Barta's bound for the Heisenberg model on an 11-site fragment of the body-centred cubic lattice

For 11 spins 1/2, H = Σ Sᵢ·Sⱼ over 16 bonds: 1–2, 1–3, 2–4, 2–5, 3–5, 3–6, 3–7, 4–8, 5–8, 5–9, 6–9, 7–9, 8–10, 8–11, 9–10, 9–11. Bound the lowest energy E with total Sᶻ = 3/2, and the step from E to the lowest energy with Sᶻ = 5/2.

Bounds are rounded outwards (lower ones down, upper ones up) unless marked “about”. Errors and the step's range come from the printed bounds.

Rotating the sublattice {2,3,8,9} by π about z (Marshall) makes every exchange element −1/2, so E ≥ min Hψ/ψ for any ψ > 0 on the 330 configurations with 4 spins down. By Lieb–Mattis the ground state has spin (7 − 4)/2 = 3/2, so E is its energy. If a counts antiparallel bonds, ψ = 1 has Hψ/ψ = 4 − a. As a is at most 16 and averages 16×2×4×7/(11×10) = 448/55, −12 ≤ E ≤ −4.145.

Take ψ = tᵃ with t = 1.28. Exchanging an antiparallel bond's spins adds −½t^(the change in a) to the diagonal energy. The worst configuration at each a:
a | configurations | down spins of the worst | Hψ/ψ
16 | 1 | {2,3,8,9} | −4 − ½(2t⁻³ + 6t⁻⁴ + 5t⁻⁵ + 2t⁻⁶ + t⁻⁷) ≥ −6.639
13 | 2 | {1,3,8,9} | −2.5 − ½(t³ + 4t⁻² + 3t⁻⁴ + 5t⁻⁵) ≥ −6.056
12 | 6 | {2,6,8,9} | −2 − ½(t⁴ + 2t⁻¹ + 5t⁻³ + 4t⁻⁴) ≥ −6.061
11 | 20 | {3,5,8,9} | −1.5 − ½(t⁵ + 2 + 4t⁻² + 4t⁻³) ≥ −6.393
10 | 36 | {2,3,5,9} | −1 − ½(t⁶ + t + 3t⁻¹ + 3t⁻² + 2t⁻³) ≥ −6.404
9 | 57 | {2,3,5,8} | −0.5 − ½(t⁷ + 4 + 2t⁻¹ + 2t⁻²) ≥ −6.707
8 | 93 | {3,5,6,8} | −½(3t³ + 2t² + 3) ≥ −6.285
7 | 70 | {2,3,5,6} | 0.5 − ½(t⁴ + 2t³ + t² + t + 1 + t⁻¹) ≥ −5.290
6 | 24 | {1,3,4,6} | 1 − ½(t⁵ + t⁴ + 2t² + t + t⁻¹) ≥ −4.730
5 | 19 | {1,2,3,5} | 1.5 − ½(t⁵ + t⁴ + t³ + 2t²) ≥ −4.248
4 | 2 | {1,3,6,7} | 2 − ½(t⁶ + 3t³) ≥ −3.345
So E ≥ −6.707. Raising t worsens the row a = 9, and lowering it a = 16. Numerically, those values of a hold 8.5% and 41% of the true state's weight.

For comparison, H is the sum of the stars of 3, 4 and 5 bonds around {2,3,8,9}, with the minima −(3 + 2)/4, −(4 + 2)/4 and −(5 + 2)/4, so E ≥ −1.25 − 2×1.5 − 1.75 = −6.

The eigenvector certifies −5.78114 ≤ E ≤ −5.78113. Barta's and Rayleigh's bounds, each optimized, with parameters counted after symmetry and errors relative to that upper end:
  tᵃ (1 parameter): −6.666 (15%) and −5.474 (5.3%)
  a factor per bond and site (12 parameters): −6.016 (4.1%) and −5.654 (2.2%)
  + pairs at distance 2 (21 parameters): −5.936 (2.7%) and −5.728 (0.92%)
  + all pairs (21 parameters): −5.936 (2.7%) and −5.728 (0.92%)
Rayleigh's best t is about 1.469, and at its unrounded value Barta's bound is about −11.0.

With 3 spins down, such functions give [−4.447, −4.289]. So by them alone the step lies between −4.447 + 5.728 = 1.281 and −4.289 + 5.936 = 1.647. That sector's eigenvector certifies [−4.30523, −4.30522], and the two eigenvectors narrow the difference to [1.4759, 1.47592].